Critical couplings of the well r e^(−r) + 4r e^(−2r), from Birman–Schwinger traces

In the continuum in three dimensions, H = −∇² − g v(r) (ħ = 1, mass ½), with v(r) = r e^(−r) + 4r e^(−2r). Bound states with ℓ = 0 appear at couplings g₁ < g₂ < …. Bound the first two from the sums Tₙ = Σⱼ gⱼ⁻ⁿ, then repeat for v multiplied by e^(−r) and for v multiplied by r.

Bounds are rounded outwards (lower ones down, upper ones up). Percentages come from the printed numbers.

At zero energy the reduced radial function obeys f″ = −g v f. Starting from f(∞) = 1, it is regular when the Jost function D(g) = f(0) vanishes. In f = Σ(−g)ⁿfₙ, with f₀ = 1, each fₙ₊₁ is v fₙ integrated twice from infinity. With D = Σ(−g)ⁿdₙ:

v f₀ = r e^(−r) + 4r e^(−2r)
f₁ = (2 + r)e^(−r) + (1 + r)e^(−2r)
d₁ = 2 + 1 = 3
v f₁ = (2r + r²)e^(−2r) + (9r + 5r²)e^(−3r) + (4r + 4r²)e^(−4r)
f₂ = (7/8 + r + r²/4)e^(−2r) + (28/27 + 47r/27 + 5r²/9)e^(−3r) + (7/32 + r/2 + r²/4)e^(−4r)
d₂ = 7/8 + 28/27 + 7/32 = 1841/864 ≈ 2.130787
v f₂ = (7r/8 + r² + r³/4)e^(−3r) + (245r/54 + 155r²/27 + 14r³/9)e^(−4r) + (3773r/864 + 403r²/54 + 89r³/36)e^(−5r) + (7r/8 + 2r² + r³)e^(−6r)
f₃ = (53/324 + 65r/216 + r²/6 + r³/36)e^(−3r) + (1081/3456 + 433r/576 + 109r²/216 + 7r³/72)e^(−4r) + (216677/1350000 + 261733r/540000 + 1408r²/3375 + 89r³/900)e^(−5r) + (53/2592 + 65r/864 + r²/12 + r³/36)e^(−6r)
d₃ = 53/324 + 1081/3456 + 216677/1350000 + 53/2592 = 2366347/3600000 ≈ 0.6573186
d₄ ≈ 0.1126191, d₅ ≈ 0.01225006

Decimals are shown rounded, and later steps use unrounded values. D is the determinant Π(1 − g/gⱼ) of a positive kernel, so T₁ = d₁, T₂ = d₁T₁ − 2d₂, and so on by Newton's identities:

T₂ = 9 − 1841/432 = 2047/432 ≈ 4.738426
T₃ = 2047/144 − 1841/288 + 2366347/1200000 = 3917949/400000 ≈ 9.794873
T₄ ≈ 29.38462 − 10.09658 + 1.971956 − 0.4504764 ≈ 20.80952
T₅ ≈ 44.39582

Positivity means Tₙ^(−1/n) < g₁ < Tₙ₋₁/Tₙ. By Bonferroni's inequalities, the first zero of D cut off at order n is a lower bound for odd n and an upper one for even n. A validated node count gives 0.46832512 < g₁ < 0.46832513, and brackets give each printed bound's relative error, from the middle of that interval.

n | Tₙ^(−1/n) | Tₙ₋₁/Tₙ | zero at order n
1 | 0.333 (29%) | none | 0.333 (29%)
2 | 0.4593 (1.9%) | 0.634 (35%) | 0.542 (16%)
3 | 0.46737 (0.20%) | 0.484 (3.3%) | 0.4647 (0.77%)
4 | 0.46820 (0.027%) | 0.4707 (0.51%) | 0.46852 (0.042%)
5 | 0.468308 (0.0037%) | 0.46873 (0.086%) | 0.4683183 (0.0015%)

Four traces also define a 2×2 Ritz problem, (T₁ − gT₂)(T₃ − gT₄) = (T₂ − gT₃)², or g² − 6.010215g + 2.601255 = 0. Its roots G₁ ≈ 0.46948 and G₂ ≈ 5.5407 give g₁ ≤ 0.4695, 2.0 times closer than T₃/T₄, and g₂ ≤ 5.55. Taking G₂⁻⁴ ≈ 0.00106 out of T₄ raises that trace's bound from 0.4682033 to g₁ ≥ 0.4682092, which removes 4.8% of its error. Taking G₁⁻² ≈ 4.5370 out of T₂ gives g₂ ≥ 2.22, which is 15% below the node count's g₂ ≈ 2.6240.

For v multiplied by e^(−r):
v f₀ = r e^(−2r) + 4r e^(−3r)
f₁ = (1/4 + r/4)e^(−2r) + (8/27 + 4r/9)e^(−3r)
d₁ = 1/4 + 8/27 = 59/108 ≈ 0.5462963
v f₁ = (r/4 + r²/4)e^(−4r) + (35r/27 + 13r²/9)e^(−5r) + (32r/27 + 16r²/9)e^(−6r)
f₂ = (7/512 + r/32 + r²/64)e^(−4r) + (584/16875 + 331r/3375 + 13r²/225)e^(−5r) + (14/729 + 16r/243 + 4r²/81)e^(−6r)
d₂ = 7/512 + 584/16875 + 14/729 ≈ 0.06748367
d₃ ≈ 0.003593558, d₄ ≈ 0.0001060636
T₂ = 3481/11664 − 15742591/116640000 = 2118601/12960000 ≈ 0.1634723
T₃ ≈ 0.08930431 − 0.03686608 + 0.01078067 ≈ 0.06321890
T₄ ≈ 0.03453625 − 0.01103171 + 0.00196315 − 0.00042425 ≈ 0.02504344
Then g² − 34.40238g + 80.31679 = 0, so 2.51379 ≤ g₁ ≤ 2.5191 and, from T₂, 13.0 ≤ g₂ ≤ 31.9.

For v multiplied by r:
v f₀ = r²e^(−r) + 4r²e^(−2r)
f₁ = (6 + 4r + r²)e^(−r) + (3/2 + 2r + r²)e^(−2r)
d₁ = 6 + 3/2 = 15/2 = 7.5
v f₁ = (6r² + 4r³ + r⁴)e^(−2r) + (51r²/2 + 18r³ + 5r⁴)e^(−3r) + (6r² + 8r³ + 4r⁴)e^(−4r)
f₂ = (57/8 + 21r/2 + 27r²/4 + 2r³ + r⁴/4)e^(−2r) + (1091/243 + 790r/81 + 163r²/18 + 94r³/27 + 5r⁴/9)e^(−3r) + (57/128 + 21r/16 + 27r²/16 + r³ + r⁴/4)e^(−4r)
d₂ = 57/8 + 1091/243 + 57/128 = 375115/31104 ≈ 12.06002
d₃ ≈ 8.195143, d₄ ≈ 3.055020
T₂ = 225/4 − 375115/15552 = 499685/15552 ≈ 32.12995
T₃ = 2498425/10368 − 1875575/20736 + 955881493699/38880000000 ≈ 175.1099
T₄ ≈ 1313.3241 − 387.4880 + 61.4636 − 12.2201 ≈ 975.0796
Then g² − 2.533570g + 0.4220406 = 0, so 0.178954 ≤ g₁ ≤ 0.17927 and, from T₂, 0.99 ≤ g₂ ≤ 2.36.

In these two cases node counts give g₁ ≈ 2.51425 and 0.178980, and g₂ ≈ 15.278 and 1.1540, so g₂/g₁ goes from 5.60 to 6.08 and 6.45. Bargmann's 1/T₁ now falls short of g₁ by 27% and 26%, and T₂^(−1/2) by 1.6% and 1.4%.